Weighted cluster bounds for the extended Hubbard model of poly(2,6-pyridinylene vinylene)

An infinite chain of C7H5N units is modelled by one π orbital on each of the sites A, C, D, E, F, G, L (carbon); B (imine nitrogen). Each cell's bonds, with the far end's cell offset in brackets, are of five types:
  α: G–L, with t = 2.6
  β: A–B, B–C, with t = 2.4
  γ: A–F, C–D, with t = 2.4
  δ: D–E, E–F, with t = 2.4
  ζ: C–G, L–A(1), with t = 2.2
Coordination numbers are 3 for A and C, and 2 for B, D, E, F, G and L.

  H = Σ_bonds [−t T_ij + V q_i q_j] + Σ_sites [(U/2) q_i² + ε q_i],

with T_ij = Σ_σ (c†_iσ c_jσ + h.c.) and q_i = n_i − 1. Here V = 3 and U = 10; ε = 0 on A, C, D, E, F, G and L; ε = −1.2 on B. Energies are in eV. There is n = 1 electron per site, and e is the ground-state energy per site. How well do clusters of 2 to 7 sites bound e from below?

Bounds are rounded outwards (lower ones down, upper ones up), and levels are rounded down unless marked “about”. Unless stated otherwise, gaps and percentages come from the printed numbers.

Single bonds. Sharing each site's terms equally among its bonds writes H − μ Σ q_i, with μ = −1, as a sum of two-site operators h.
  α, 1 per cell (1 = G, 2 = L): h = −2.6 T_12 + 3 q_1 q_2 + 2.5(q_1² + q_2²) + 0.5(q_1 + q_2). With N = 0 to 4 electrons the lowest levels are 7, −0.6, 1 − 0.2√701 ≥ −4.2953, 0.4 and 9.
  β, 2 per cell (1 = A, 2 = B): h = −2.4 T_12 + 3 q_1 q_2 + (5/3) q_1² + 2.5 q_2² + (1/3) q_1 − 0.1 q_2. The levels are 104/15, −0.5155, −4.2673, 2.2 − 0.2√145 ≥ −0.2084 and 7.4.
  γ, 2 per cell (1 = A, 2 = F): h = −2.4 T_12 + 3 q_1 q_2 + (5/3) q_1² + 2.5 q_2² + (1/3) q_1 + 0.5 q_2. The levels are 19/3, 5/3 − (1/15)√1321 ≥ −0.7564, −4.2543, 2.5 − 0.1√601 ≥ 0.0484 and 8.
  δ, 2 per cell (1 = D, 2 = E): h = −2.4 T_12 + 3 q_1 q_2 + 2.5(q_1² + q_2²) + 0.5(q_1 + q_2). The levels are 7, −0.4, 1 − 0.2√601 ≥ −3.9031, 0.6 and 9.
  ζ, 2 per cell (1 = C, 2 = G): h = −2.2 T_12 + 3 q_1 q_2 + (5/3) q_1² + 2.5 q_2² + (1/3) q_1 + 0.5 q_2. The levels are 19/3, 5/3 − (1/15)√1114 ≥ −0.5585, −3.8576, 2.5 − 0.1√509 ≥ 0.2438 and 8.
A cell has ⟨Σ q_i⟩ = 0, so e ≥ [−4.2953 + 2 × (−4.2673) + 2 × (−4.2543) + 2 × (−3.9031) + 2 × (−3.8576)]/8 ≥ −4.6075.

Upper bounds come from trial states. Uncorrelated sites, filled at random so as to minimize just the on-site terms, have energy 0. A Hartree–Fock state (local spins up to 0.31, hardly any net spin) gives e ≤ −1.4943. Matrix-product states of bond dimension 16, 40 and 100 give e ≤ −1.7970, −1.8291 and −1.8313. A gap is the distance from a lower bound to −1.8313, relative to the energy 1.8313 gained over the uncorrelated sites.

Anderson's clusters. Averaging a ground state over the lattice's symmetries keeps its energy and gives equivalent terms equal means. The equivalent sites are A ~ C, D ~ F and G ~ L. So if a cluster operator h has the same total coefficient, for each type of term, as one cell of H − μ Σ q_i, then 8e = ⟨h⟩, which is at least the lowest level λ of h over all sectors of particle number and Sᶻ. Each bound has its own best μ, and a cluster's means refer to a mixture of the lowest states of h with the right density. Several clusters (I, II, …) may share h, and then their λ add. In equal sharing, each of them counts once for every symmetric copy that it has per cell. The table gives the lower bound on e when each total is shared equally, and when the shares are optimized. Sites are named by position, so B1 is site B of cell 1.
row | sites | shape | bonds | largest sector | equal weights | optimized | gap | seconds
(a) | A0 B0 F0; C0 G0 L0; D0 E0 F0 | path; path; path | 1β 1γ; 1α 1ζ; 2δ | 9 | −2.8878 | −2.6968 | 47% | 0.1
(b) | A0 E0 F0; C0 G0 L0; A0 B0 C0 | path; path; path | 1γ 1δ; 1α 1ζ; 2β | 9 | −2.8250 | −2.6330 | 44% | 0.2
(c) | B0 C0 D0 G0; A0 D0 E0 F0; C0 D0 G0 L0 | star; path; path | 1β 1γ 1ζ; 1γ 2δ; 1α 1γ 1ζ | 36 | −2.7124 | −2.1609 | 18% | 0.5
(d) | B0 C0 D0 G0; A0 D0 E0 F0; C0 G0 L0 A1 | star; path; path | 1β 1γ 1ζ; 1γ 2δ; 1α 2ζ | 36 | −2.7064 | −2.1552 | 18% | 0.3
(e) | B0 C0 D0 G0 L0; A0 B0 D0 E0 F0; A0 B0 C0 D0 F0 | tree; path; path | 1α 1β 1γ 1ζ; 1β 1γ 2δ; 2β 2γ | 100 | −2.3983 | −2.0908 | 14% | 0.9
(f) | B0 C0 D0 G0 L0; A0 C0 D0 E0 F0; A0 B0 C0 D0 G0 | tree; path; tree | 1α 1β 1γ 1ζ; 2γ 2δ; 2β 1γ 1ζ | 100 | −2.4434 | −2.0558 | 12% | 0.7
(g) | B0 C0 D0 E0 G0 L0; A0 B0 C0 D0 E0 F0 | tree; 6-ring | 1α 1β 1γ 1δ 1ζ; 2β 2γ 2δ | 400 | −2.2907 | −2.0392 | 11% | 0.8
(h) | B0 C0 D0 E0 F0 G0 L0; A0 B0 C0 D0 E0 F0 G0 | tree; 6-ring, one dangling site | 1α 1β 1γ 2δ 1ζ; 2β 2γ 2δ 1ζ | 1225 | −2.1647 | −1.9532 | 6.7% | 4
Optimized, (c) with 4 sites beats every equal-weight row.

Number the sites as listed, from 1. Row (a) has bonds β 12, γ 13 in I, α 23, ζ 12 in II and δ 12 23 in III. Its optimized weights, at μ = −0.04, round to
  h on I = −4.8 T_12 − 4.8 T_13 + 7.72 q_1² + 5 q_2² + 5.46 q_3² + 6 q_1 q_2 + 6 q_1 q_3 − 1.16 q_2 − 0.28 q_1 − 0.38 q_3.
  h on II = −2.6 T_23 − 4.4 T_12 + 2.28 q_1² + 9.75 q_2² + 0.25 q_3² + 3 q_2 q_3 + 6 q_1 q_2 + 0.36 q_1 + 0.17 q_2 − 0.09 q_3.
  h on III = −4.8(T_12 + T_23)/2 + 4.54(q_1² + q_3²)/2 + 5 q_2² + 6(q_1 q_2 + q_2 q_3)/2 + 0.46(q_1 + q_3)/2 + 0.04 q_2.
With 0, 1, 2, … electrons the lowest levels are about 32.00, 8.12, −6.02, −9.672, −7.72, 5.26, 28.36 on I; 20.84, 0.33, −7.339, −7.335, −7.334, 0.84, 21.72 on II; 15.04, 2.54, −3.61, −4.567, −3.09, 3.39, 16.04 on III. The proved minima give e ≥ [−9.6719 − 7.3395 − 4.5668]/8 ≥ −2.6973. A separate certificate, not shown, has less rounded coefficients, and its own minima over all particle numbers give −2.6968.

Row (b) has bonds γ 13, δ 23 in I, α 23, ζ 12 in II and β 12 23 in III. In its certificate, at μ = −0.38, h is the sum over rows of the coefficient times the average of the operators.
operators | equal share | mean at equal shares (uncertified) | optimized coefficient, rounded
q_i² on A and C, total 10:
  I: q_1² | 1/3 | 0.26 | 2.49
  II: q_1² | 1/3 | 0.42 | 5.27
  III: q_1², q_3² | 1/3 | 0.26 | 2.24
q_i² on G and L, total 10:
  II: q_2² | 1/2 | 0.44 | 10.06
  II: q_3² | 1/2 | 0.06 | −0.06
q_i on A and C, total 0.76:
  I: q_1 | 1/3 | 0.03 | 0.95
  II: q_1 | 1/3 | 0.02 | 0.67
  III: q_1, q_3 | 1/3 | −0.03 | −0.86
q_i on G and L, total 0.76:
  II: q_2 | 1/2 | −0.02 | 0.81
  II: q_3 | 1/2 | −0.002 | −0.05
The terms that leave no choice add −4.8 T_13 − 4.8 T_23 + 10 q_3² + 5 q_2² + 6 q_1 q_3 + 6 q_2 q_3 + 0.76 q_3 + 0.38 q_2 on I; −2.6 T_23 − 4.4 T_12 + 3 q_2 q_3 + 6 q_1 q_2 on II; −4.8(T_12 + T_23)/2 + 5 q_2² + 6(q_1 q_2 + q_2 q_3)/2 − 0.82 q_2 on III.
The levels are about 27.40, 3.10, −8.48, −9.559, −7.09, 5.81, 31.58 on I; 22.84, 2.26, −6.345, −6.348, −6.346, 3.58, 25.70 on II; 14.92, 1.76, −4.48, −5.157, −5.160, −0.07, 11.56 on III. The proved minima give e ≥ [−9.5587 − 6.3481 − 5.1605]/8 ≥ −2.6335. A separate certificate with less rounded coefficients gives −2.6330. Equal weights let ⟨q_2²⟩ in II exceed ⟨q_3²⟩ in II by 0.38, and the optimum brings both to about 0.31.

Reweighting (b) gains 0.1920, or 19% of its gap at equal weights. By the unrounded bounds of separate runs, reweighting only q_i² gives 97% of that gain and only q_i gives 2%.

The gap 0.8017 of (b) splits among the terms of H by the difference of their uncertified means:
term | coefficient per site | mean in the bound | in the best trial state | part of the gap
T_ij on α bonds | −0.325 | 0.821 | 1.538 | −0.233
T_ij on β bonds | −0.6 | 1.370 | 1.127 | 0.146
T_ij on γ bonds | −0.6 | 1.464 | 1.109 | 0.213
T_ij on δ bonds | −0.6 | 1.206 | 1.171 | 0.021
T_ij on ζ bonds | −0.55 | 1.614 | 0.578 | 0.570
q_i² on A and C | 1.25 | 0.285 | 0.327 | 0.053
q_i² on B | 0.625 | 0.399 | 0.304 | −0.059
q_i² on D and F | 1.25 | 0.376 | 0.295 | −0.101
q_i² on E | 0.625 | 0.210 | 0.297 | 0.054
q_i² on G and L | 1.25 | 0.311 | 0.269 | −0.053
q_i q_j on α bonds | 0.375 | −0.100 | −0.203 | −0.039
q_i q_j on β bonds | 0.75 | −0.200 | −0.145 | 0.041
q_i q_j on γ bonds | 0.75 | −0.225 | −0.139 | 0.065
q_i q_j on δ bonds | 0.75 | −0.151 | −0.147 | 0.003
q_i q_j on ζ bonds | 0.75 | −0.234 | −0.063 | 0.128
q_i on B | −0.15 | 0.037 | 0.081 | −0.007

Result: −1.9532 ≤ e ≤ −1.8313 eV, a gap of 6.7%. The lower bound comes from row (h), by a separate certificate that is not shown. The best mean-field energy found, −1.4943, is too high by 0.3370 to 0.4589.